The curvature of the energy in N for the spin-3/2 XXZ model on a pentagon

The bonds ⟨ij⟩ are 1–2, 1–5, 2–3, 3–4, 4–5. H = Σ J [Δ SᵢᶻSⱼᶻ − SᵢˣSⱼˣ − SᵢʸSⱼʸ], in the sector whose total Sᶻ is N below its maximum. With E(N) the lowest eigenvalue, is G = E(N + 1) + E(N − 1) − 2E(N) positive?
  (a) N = 2; J = 4; Δ = 0
  (b) N = 2; J = 4; Δ = −2
  (c) N = 2; J = 4; Δ = 1/2

Bounds are rounded outwards (lower ones down, upper ones up). Percentages come from the rounded numbers as printed.

(a) Take N = 1. Label each site by its number m of steps down from Sᶻ = 3/2, and write each coefficient as ψ times the root of the product of the binomial coefficients C(3, m). No off-diagonal element is positive, so by Perron–Frobenius some ground state is nonnegative and has every symmetry. Up to the site permutations (1 2 3 4 5) and (1 2)(3 5), the amplitudes (with their weights) are ψ₁ on 10000 (15). The weight w counts the configurations that share an amplitude, times that product. H is symmetric for the squared norm Σ wψ², and ⟨H⟩ = Σ wψ(Hψ)/Σ wψ². On the amplitudes, H acts as
  (Hψ)₁ = −12ψ₁
So E(1) = −12.

Take N = 2. The amplitudes (with their weights) are ψ₁ on 20000 (15), ψ₂ on 11000 (45), ψ₃ on 10100 (45). Now
  (Hψ)₁ = −24ψ₂
  (Hψ)₂ = −8ψ₁ − 12ψ₃
  (Hψ)₃ = −12ψ₂ − 12ψ₃
For any positive ψ, the lowest level is a weighted average of the entry-by-entry ratios Hψ/ψ, as the overlap of ψ with that nonnegative ground state shows. So the least ratio is a lower bound (Barta), while ⟨H⟩ is an upper bound. ψ = (29, 27, 31) gives Hψ = (−648, −604, −696), with ratios of about −22.34, −22.37, −22.45. The least gives E(2) ≥ −696/31 ≥ −22.4517, and ⟨H⟩ = (−281880 − 733860 − 970920)/(12615 + 32805 + 43245) ≤ −22.4063.

Take N = 3. The amplitudes (with their weights) are ψ₁ on 30000 (5), ψ₂ on 21000 (90), ψ₃ on 20100 (90), ψ₄ on 11100 (135), ψ₅ on 11010 (135). Now
  (Hψ)₁ = −36ψ₂
  (Hψ)₂ = −2ψ₁ − 8ψ₂ − 6ψ₃ − 12ψ₄
  (Hψ)₃ = −6ψ₂ − 6ψ₃ − 12ψ₄ − 12ψ₅
  (Hψ)₄ = −8ψ₂ − 8ψ₃ − 12ψ₅
  (Hψ)₅ = −8ψ₃ − 12ψ₄ − 12ψ₅
ψ = (32, 27, 36, 29, 33) gives Hψ = (−972, −844, −1122, −900, −1032), with ratios of about −30.375, −31.26, −31.17, −31.03, −31.27. The least gives E(3) ≥ −344/11 ≥ −31.2728, and ⟨H⟩ = (−155520 − 2050920 − 3635280 − 3523500 − 4597560)/(5120 + 65610 + 116640 + 113535 + 147015) ≤ −31.1724.

Hence G ≥ −31.2728 − 12 − 2·(−22.4063) = 1.5398 and G ≤ −31.1724 − 12 − 2·(−22.4517) = 1.731, a range of 12% of the uncertified numerical value 1.640. So G > 0, and at any chemical potential μ strictly between −10.4063 and −8.8665, E − μN is lower at N = 2 than at 1 or 3.

(b) Take N = 1. Up to the site permutations (1 2 3 4 5) and (1 2)(3 5), the amplitudes (with their weights) are ψ₁ on 10000 (15). Now
  (Hψ)₁ = −78ψ₁
So E(1) = −78.

Take N = 2. The amplitudes (with their weights) are ψ₁ on 20000 (15), ψ₂ on 11000 (45), ψ₃ on 10100 (45). Now
  (Hψ)₁ = −42ψ₁ − 24ψ₂
  (Hψ)₂ = −8ψ₁ − 50ψ₂ − 12ψ₃
  (Hψ)₃ = −12ψ₂ − 54ψ₃
ψ = (14, 15, 13) gives Hψ = (−948, −1018, −882), with ratios of about −67.71, −67.87, −67.85. The least gives E(2) ≥ −1018/15 ≥ −67.8667, and ⟨H⟩ = (−199080 − 687150 − 515970)/(2940 + 10125 + 7605) ≤ −67.8374.

Take N = 3. The amplitudes (with their weights) are ψ₁ on 30000 (5), ψ₂ on 21000 (90), ψ₃ on 20100 (90), ψ₄ on 11100 (135), ψ₅ on 11010 (135). Now
  (Hψ)₁ = −18ψ₁ − 36ψ₂
  (Hψ)₂ = −2ψ₁ − 42ψ₂ − 6ψ₃ − 12ψ₄
  (Hψ)₃ = −6ψ₂ − 24ψ₃ − 12ψ₄ − 12ψ₅
  (Hψ)₄ = −8ψ₂ − 8ψ₃ − 34ψ₄ − 12ψ₅
  (Hψ)₅ = −8ψ₃ − 12ψ₄ − 38ψ₅
ψ = (35, 40, 30, 37, 32) gives Hψ = (−2070, −2374, −1788, −2202, −1900), with ratios of about −59.14, −59.35, −59.6, −59.51, −59.375. The least gives E(3) ≥ −298/5 = −59.6, and ⟨H⟩ = (−362250 − 8546400 − 4827600 − 10998990 − 8208000)/(6125 + 144000 + 81000 + 184815 + 138240) ≤ −59.4450.

Hence G ≥ −59.6 − 78 − 2·(−67.8374) = −1.9252 and G ≤ −59.445 − 78 − 2·(−67.8667) = −1.7116, a range of 12% of the numerical value −1.770. So G < 0, and N = 2 minimizes E − μN at no chemical potential μ.

(c) Take N = 1. Up to the site permutations (1 2 3 4 5) and (1 2)(3 5), the amplitudes (with their weights) are ψ₁ on 10000 (15). Now
  (Hψ)₁ = (9/2)ψ₁
So E(1) = 9/2.

Take N = 2. The amplitudes (with their weights) are ψ₁ on 20000 (15), ψ₂ on 11000 (45), ψ₃ on 10100 (45). Now
  (Hψ)₁ = (21/2)ψ₁ − 24ψ₂
  (Hψ)₂ = −8ψ₁ + (25/2)ψ₂ − 12ψ₃
  (Hψ)₃ = −12ψ₂ − (3/2)ψ₃
ψ = (29, 26, 32) gives Hψ = (−639/2, −291, −360), with ratios of about −11.02, −11.19, −11.25. The least gives E(2) ≥ −45/4 = −11.25, and ⟨H⟩ = (−277965/2 − 340470 − 518400)/(12615 + 30420 + 46080) ≤ −11.1973.

Take N = 3. The amplitudes (with their weights) are ψ₁ on 30000 (5), ψ₂ on 21000 (90), ψ₃ on 20100 (90), ψ₄ on 11100 (135), ψ₅ on 11010 (135). Now
  (Hψ)₁ = (9/2)ψ₁ − 36ψ₂
  (Hψ)₂ = −2ψ₁ + (1/2)ψ₂ − 6ψ₃ − 12ψ₄
  (Hψ)₃ = −6ψ₂ − (3/2)ψ₃ − 12ψ₄ − 12ψ₅
  (Hψ)₄ = −8ψ₂ − 8ψ₃ + (17/2)ψ₄ − 12ψ₅
  (Hψ)₅ = −8ψ₃ − 12ψ₄ − (11/2)ψ₅
ψ = (27, 21, 32, 23, 28) gives Hψ = (−1269/2, −1023/2, −786, −1129/2, −686), with ratios of about −23.5, −24.36, −24.56, −24.54, −24.5. The least gives E(3) ≥ −393/16 = −24.5625, and ⟨H⟩ = (−171315/2 − 966735 − 2263680 − 3505545/2 − 2593080)/(3645 + 39690 + 92160 + 71415 + 105840) ≤ −24.4985.

Hence G ≥ −24.5625 + 4.5 − 2·(−11.1973) = 2.3321 and G ≤ −24.4985 + 4.5 − 2·(−11.25) = 2.5015, a range of 7.1% of the numerical value 2.396. So G > 0, and at any chemical potential μ strictly between −15.6973 and −13.3652, E − μN is lower at N = 2 than at 1 or 3.